Necessary and sufficient conditions for the well 1/(1 + r)⁵ to bind

In the continuum in three dimensions, H = −∇² − g v(r) (ħ = 1, mass ½), with v(r) = 1/(1 + r)⁵. For angular momenta ℓ = 0, 1, 3, 4, 5, 6 and 8, bound the coupling at which the first bound state appears.

Bounds and their coefficients are rounded outwards (lower bounds down, sufficient couplings up). The table of lower bounds and the errors come from the printed numbers.

With t = ln r and λ = ℓ + ½, a sector binds exactly when some w(t), which stands for √r times the radial function, has ∫(w′² + λ²w²) dt < g∫q w² dt, where q = r²v. Hölder's inequality and the sharp Sobolev inequality on the line then require g^p I(p) ≥ C(2λ)^(2p−1), with I(p) = ∫q^p dt and C = p^p Γ(p)²/((p − 1)^(p−1) Γ(2p)) (Glaser–Martin–Grosse–Thirring). p = 1 is Bargmann's condition. Below, y = 1 + r.

I(1) = ∫₁^∞ [1/y⁴ − 1/y⁵] dy = 1/3 − 1/4 = 1/12 ≈ 0.0833333, so g ≥ 24λ
I(5/4) = ∫ r^(3/2)/(1 + r)^(25/4) dr ≈ 0.0318058, so g ≥ 40.677λ^(6/5)
I(3/2) = ∫ r²/(1 + r)^(15/2) dr = 16/1287 ≈ 0.0124320, so g ≥ 47.586λ^(4/3)
I(2) = ∫₁^∞ [1/y⁷ − 3/y⁸ + 3/y⁹ − 1/y¹⁰] dy = 1/6 − 3/7 + 3/8 − 1/9 = 1/504 ≈ 0.00198413, so g ≥ 51.845λ^(3/2)
I(3) = ∫₁^∞ [1/y¹⁰ − 5/y¹¹ + 10/y¹² − 10/y¹³ + 5/y¹⁴ − 1/y¹⁵] dy = 1/9 − 1/2 + 10/11 − 5/6 + 5/13 − 1/14 = 1/18018 ≈ 0.0000555001, so g ≥ 50.622λ^(5/3)
I(4) = ∫₁^∞ [1/y¹³ − 7/y¹⁴ + 21/y¹⁵ − 35/y¹⁶ + 35/y¹⁷ − 21/y¹⁸ + 7/y¹⁹ − 1/y²⁰] dy = 1/12 − 7/13 + 3/2 − 7/3 + 35/16 − 21/17 + 7/18 − 1/19 = 1/604656 ≈ 1.65383×10⁻⁶, so g ≥ 47.848λ^(7/4)
I(6) = ∫₁^∞ [1/y¹⁹ − 11/y²⁰ + 55/y²¹ − 165/y²² + 330/y²³ − 462/y²⁴ + 462/y²⁵ − 330/y²⁶ + 165/y²⁷ − 55/y²⁸ + 11/y²⁹ − 1/y³⁰] dy = 1/18 − 11/19 + 11/4 − 55/7 + 15 − 462/23 + 77/4 − 66/5 + 165/26 − 55/27 + 11/28 − 1/29 = 1/622751220 ≈ 1.60578×10⁻⁹, so g ≥ 43.599λ^(11/6)
p → ∞ is Hardy's bound. q peaks at r ≈ 0.667, where dq/dr = −r(3r − 2)/(1 + r)⁶ vanishes, and q ≤ 0.03456 gives g ≥ 28.935λ².

The resulting lower bounds on g are:
ℓ | p = 1 | 5/4 | 3/2 | 2 | 3 | 4 | 6 | ∞
0 | 12.0 | 17.7 | 18.884 | 18.32 | 15.9 | 14.2 | 12.2 | 7.23
1 | 36.0 | 66.1 | 81.7 | 95.2 | 99.50 | 97.2 | 91.6 | 65.1
3 | 84.0 | 182 | 252 | 339 | 408 | 428.5 | 433.44 | 354
4 | 108 | 247 | 353 | 494 | 620 | 665 | 687.12 | 585
5 | 132 | 314 | 461 | 668 | 867 | 945 | 992.6 | 875
6 | 156 | 384 | 577 | 859 | 1146 | 1266 | 1348 | 1222
8 | 204 | 530 | 825 | 1284 | 1792 | 2024 | 2205 | 2090

As v never rises, the s wave also needs √g ∫√v dr ≥ π/2 (Calogero–Cohn), and ∫√v dr = 2/3 ≈ 0.666667 gives g ≥ 5.5. Martin's s-wave condition is g² ∫v dr ∫r²v dr ≥ 1. Here ∫v dr = 1/4 = 0.25 and ∫r²v dr = 1/2 − 2/3 + 1/4 = 1/12 ≈ 0.0833333, so g ≥ 6.9.

Any trial w gives a sufficient coupling, the left side's integral over the right's. Calogero's has a kink at r = R, and the Sobolev optimizers are smooth.
ℓ = 0: √min(r/R, R/r) with R = 0.64 gives 1/0.044012, or 22.8. √sech(ln(r/0.64)) gives (3π/8)/0.0620093, or 18.999.
ℓ = 1: min(r/R, R/r)^(3/2) with R = 0.66 gives 3/0.020792, or 144.3. sech²(3 ln(r/0.65)/4) gives (24/5)/0.0481606, or 99.667.
ℓ = 3: min(r/R, R/r)^(7/2) with R = 0.66 gives 7/0.0096498, or 726. sech⁵(7 ln(r/0.66)/10) gives (512/33)/0.0357110, or 434.47.
ℓ = 4: min(r/R, R/r)^(9/2) with R = 0.66 gives 9/0.0075712, or 1189. sech⁵(9 ln(r/0.66)/10) gives (1536/77)/0.0289703, or 688.57.
ℓ = 5: min(r/R, R/r)^(11/2) with R = 0.66 gives 11/0.0062230, or 1768. sech⁸(11 ln(r/0.66)/16) gives (32768/1105)/0.0296347, or 1000.67.
ℓ = 6: min(r/R, R/r)^(13/2) with R = 0.66 gives 13/0.0052798, or 2463. sech⁸(13 ln(r/0.66)/16) gives (32768/935)/0.02559135, or 1369.447.
ℓ = 8: min(r/R, R/r)^(17/2) with R = 0.66 gives 17/0.0040490, or 4199. sech⁸(17 ln(r/0.66)/16) gives (32768/715)/0.0200139, or 2289.9.

A validated node count gives the true thresholds, and relative errors are measured from the middle of its interval. The table has them for the better upper bound and for the best finite p above. Its last columns share out the latter's loss, unless that is negligible, between the two inequalities, in the true state (uncertified).
ℓ | between | upper bound's error | p | its error | Hölder's share | Sobolev's
0 | 18.9562 and 18.9563 | 0.23% | 3/2 | 0.38% | 63% | 37%
1 | 99.6054 and 99.6055 | 0.062% | 3 | 0.11% | 66% | 34%
3 | 433.986 and 433.987 | 0.11% | 6 | 0.13% | 55% | 45%
4 | 687.921 and 687.922 | 0.094% | 6 | 0.12% | 54% | 46%
5 | 999.714 and 999.715 | 0.096% | 6 | 0.71% | 53% | 47%
6 | 1369.3687 and 1369.3688 | 0.0057% | 6 | 1.6% | 52% | 48%
8 | 2282.27 and 2282.28 | 0.33% | 6 | 3.4% | 52% | 48%